Free energy of the three-species Widom–Rowlinson gas on the bilayer kagome lattice

The infinite bilayer kagome lattice has sites A to F in each cell (x,y). The bonds are A–B, A–C, A–C(−1,0), A–E, A–E(0,−1), B–D, B–D(−1,0), B–F, B–F(0,−1), C–D, C–E, C–E(1,−1), D–F, D–F(1,−1), E–F and their translates, where a bare letter means cell 0. Each site is empty (0, with n = 0) or holds a particle a, b or c (n = 1). cᵢⱼ is 1 for two particles of different species and otherwise 0. The Boltzmann weight has a factor (1 − cᵢⱼ) for each bond and 3^nᵢ for each site. Z sums these weights on a box of N sites with free boundaries. Bound p = lim (ln Z)/N, which is −βf per site.

Bounds are rounded outwards (lower ones down, upper ones up), and the gaps between them come from the printed numbers.

Give the states 0, a, b, c independent probabilities (1/4, 3/4, 0, 0) on every site, which breaks no exclusion. By Gibbs–Bogoliubov, p is at least any state's entropy plus its mean log weight, here 0.5623 + (3/4) ln 3, so p ≥ 1.3862.

Order the sites by y, then x, then letter, and write the weight as a product of one factor W per site, which depends on that site and on a few earlier ones, its shield. Summing over the last site turns its W into a number R(shield), and so on backwards, so each site multiplies Z by between min R and max R. Moving a positive factor from some sites in one W to their translates in another leaves p unchanged, and can make R more even. Each site is numbered 0, and its shield 1, 2, … is the first k of its list, but always includes those before the semicolon, with which it interacts.
A: C(−1,0), E(0,−1); E(1,−1), D(−1,0), F(0,−1), F(1,−1), E(−1,0)
B: A, D(−1,0), F(0,−1); F(1,−1), E(1,−1), F(−1,0), F(2,−1)
C: A, E(1,−1); B, F(1,−1), E(2,−1), F(2,−1), E(−1,0)
D: C, B, F(1,−1); F(2,−1), A, E(1,−1), E(2,−1)
E: C, A; D, B, E(−1,0), F(−1,0), E(2,−1)
F: E, D, B; F(−1,0), E(−1,0), F(2,−1), F(−2,0)
Shield states are listed up to permuting the species. States that break an exclusion within the shield cannot occur, and are left out.

With nothing moved, only the sites that interact with site 0 matter.
A: With the exclusion already obeyed on 1–2, W = (1 − c₀₁)(1 − c₀₂) · 3^n₀, so R(00) = 1 + 3×3 = 10, R(0a) = R(a0) = R(aa) = 1 + 3 = 4.
B: With the exclusion already obeyed on 2–3, W = (1 − c₀₁)(1 − c₀₂)(1 − c₀₃) · 3^n₀, so R(000) = 1 + 3×3 = 10, R(a0b) = R(ab0) = R(abb) = 1, and otherwise R = 4.
C: W = (1 − c₀₁)(1 − c₀₂) · 3^n₀, so R(00) = 1 + 3×3 = 10, R(0a) = R(a0) = R(aa) = 1 + 3 = 4, R(ab) = 1.
D: W = (1 − c₀₁)(1 − c₀₂)(1 − c₀₃) · 3^n₀, so R(000) = 1 + 3×3 = 10, R(0ab) = R(a0b) = R(aab) = R(ab0) = R(aba) = R(abb) = R(abc) = 1, and otherwise R = 4.
E: With the exclusion already obeyed on 1–2, W = (1 − c₀₁)(1 − c₀₂) · 3^n₀, so R(00) = 1 + 3×3 = 10, R(0a) = R(a0) = R(aa) = 1 + 3 = 4.
F: With the exclusion already obeyed on 2–3, W = (1 − c₀₁)(1 − c₀₂)(1 − c₀₃) · 3^n₀, so R(000) = 1 + 3×3 = 10, R(a0b) = R(ab0) = R(abb) = 1, and otherwise R = 4.
Hence 4 × 1 × 1 × 1 × 4 × 1 ≤ e^(6p) ≤ 10 × 10 × 10 × 10 × 10 × 10, and 0.462 ≤ p ≤ 2.303.

At k = 2, move factors from 1 of A to 0 of C; 2 of A to 0 of E; 2 of D to 0 of B; 1 of D to 0 of C; 3 of D to 0 of F; 1 of E to 0 of C; 3 of F to 0 of B; 2 of F to 0 of D and 1,2 of A to 0,2 of C.
A: With the exclusion already obeyed on 1–2, W = (1 − c₀₁)(1 − c₀₂) · 3^n₀ · (5/2)^(n₁ − n₁n₂ + n₂), and R = 1 + 3×3 = 10 always.
B: With the exclusion already obeyed on 2–3, W = (1 − c₀₁)(1 − c₀₂)(1 − c₀₃) · 3^n₀ · (2/5)^n₀ · (1/2)^n₀, so R(000) = 1 + 3×3/5 = 14/5, R(a0b) = R(ab0) = R(abb) = 1, and otherwise R = 8/5.
C: W = (1 − c₀₁)(1 − c₀₂) · 3^n₀ · (2/5)^(2n₀ − n₀n₂) · (1/2)^n₀, so R(00) = 1 + 3×6/25 = 43/25, R(0a) = R(aa) = 1 + 3/5 = 8/5, R(a0) = 1 + 6/25 = 31/25, R(ab) = 1.
D: W = (1 − c₀₁)(1 − c₀₂)(1 − c₀₃) · 3^n₀ · (5/2)^(n₁ + n₂ + n₃) · (1/2)^n₀, so R(000) = 1 + 3×3/2 = 11/2, R(00a) = R(0a0) = R(0ab) = R(a00) = R(a0b) = R(ab0) = 5/2 + 15/4 = 25/4, R(aaa) = 125/8 + 375/16 = 625/16, and otherwise R = 125/8.
E: With the exclusion already obeyed on 1–2, W = (1 − c₀₁)(1 − c₀₂) · 3^n₀ · (2/5)^n₀ · 2^n₁, so R(00) = 1 + 3×6/5 = 23/5, R(0a) = 1 + 6/5 = 11/5, R(a0) = R(aa) = 2 + 12/5 = 22/5.
F: With the exclusion already obeyed on 2–3, W = (1 − c₀₁)(1 − c₀₂)(1 − c₀₃) · 3^n₀ · (2/5)^n₀ · 2^(n₂ + n₃), so R(000) = 1 + 3×6/5 = 23/5, R(0aa) = R(aaa) = 4 + 24/5 = 44/5, R(a00) = 1 + 6/5 = 11/5, R(a0b) = R(ab0) = 2, R(abb) = 4, and otherwise R = 22/5.
Hence 10 × 1 × 1 × 11/2 × 11/5 × 2 ≤ e^(6p) ≤ 10 × 14/5 × 43/25 × 625/16 × 23/5 × 44/5, and 0.914 ≤ p ≤ 1.874.

Next, arbitrary moved factors are optimized for each side separately, the lower one by a local search. The upper bound is then the Markov entropy decomposition, which replaces the entropy per site by that of a site given its shield. Gaps are relative to Δ ≈ 1.39, the midpoint of the best bounds.
k | shield states | p ≥ | p ≤ | gap/Δ | time
2 | 50 | 1.386 | 1.517 | 9.4% | 0.3 s
3 | 68 | 1.386 | 1.469 | 6.0% | 0.4 s
4 | 191 | 1.386 | 1.431 | 3.2% | 0.6 s
5 | 450 | 1.386 | 1.413 | 1.9% | 1 s
6 | 1,146 | 1.386 | 1.400 | 1.0% | 8 s
7 | 3,886 | 1.386 | 1.398 | 0.86% | 48 s

The local search found no better lower bound with the larger shields, to the digits shown. No lower bound in the table beats the product state's, so the result is 1.3862 ≤ p ≤ 1.398. The table's best lower bound uses factors that break the symmetry as the product state does. The symmetric ones found give only 1.210. The Bethe approximation, 1.3879, is not excluded by the bounds. At k = 5, the upper bound is 2.303 with nothing moved, 1.642 with one-site factors, 1.457 with pairs, 1.415 with triples and 1.413 with four-site factors, as with all factors.

The local distribution that attains the k = 7 upper bound has, uncertified, ⟨nᵢ⟩ = 0.718, against 0.750 in the product state. With the weight 3^(nᵢ) changed to w^(nᵢ), w = 9/4 gives p ≤ 1.2028 and w = 4 gives p ≤ 1.6143. As p is convex in ln w, with slope ⟨nᵢ⟩, chords to p ≥ 1.3862 prove 0.63 ≤ ⟨nᵢ⟩ ≤ 0.80, averaged over sites. For the entropy s = p − ⟨nᵢ⟩ ln(3) that means 0.50 ≤ s ≤ 0.71, out of ln 4 = 1.386.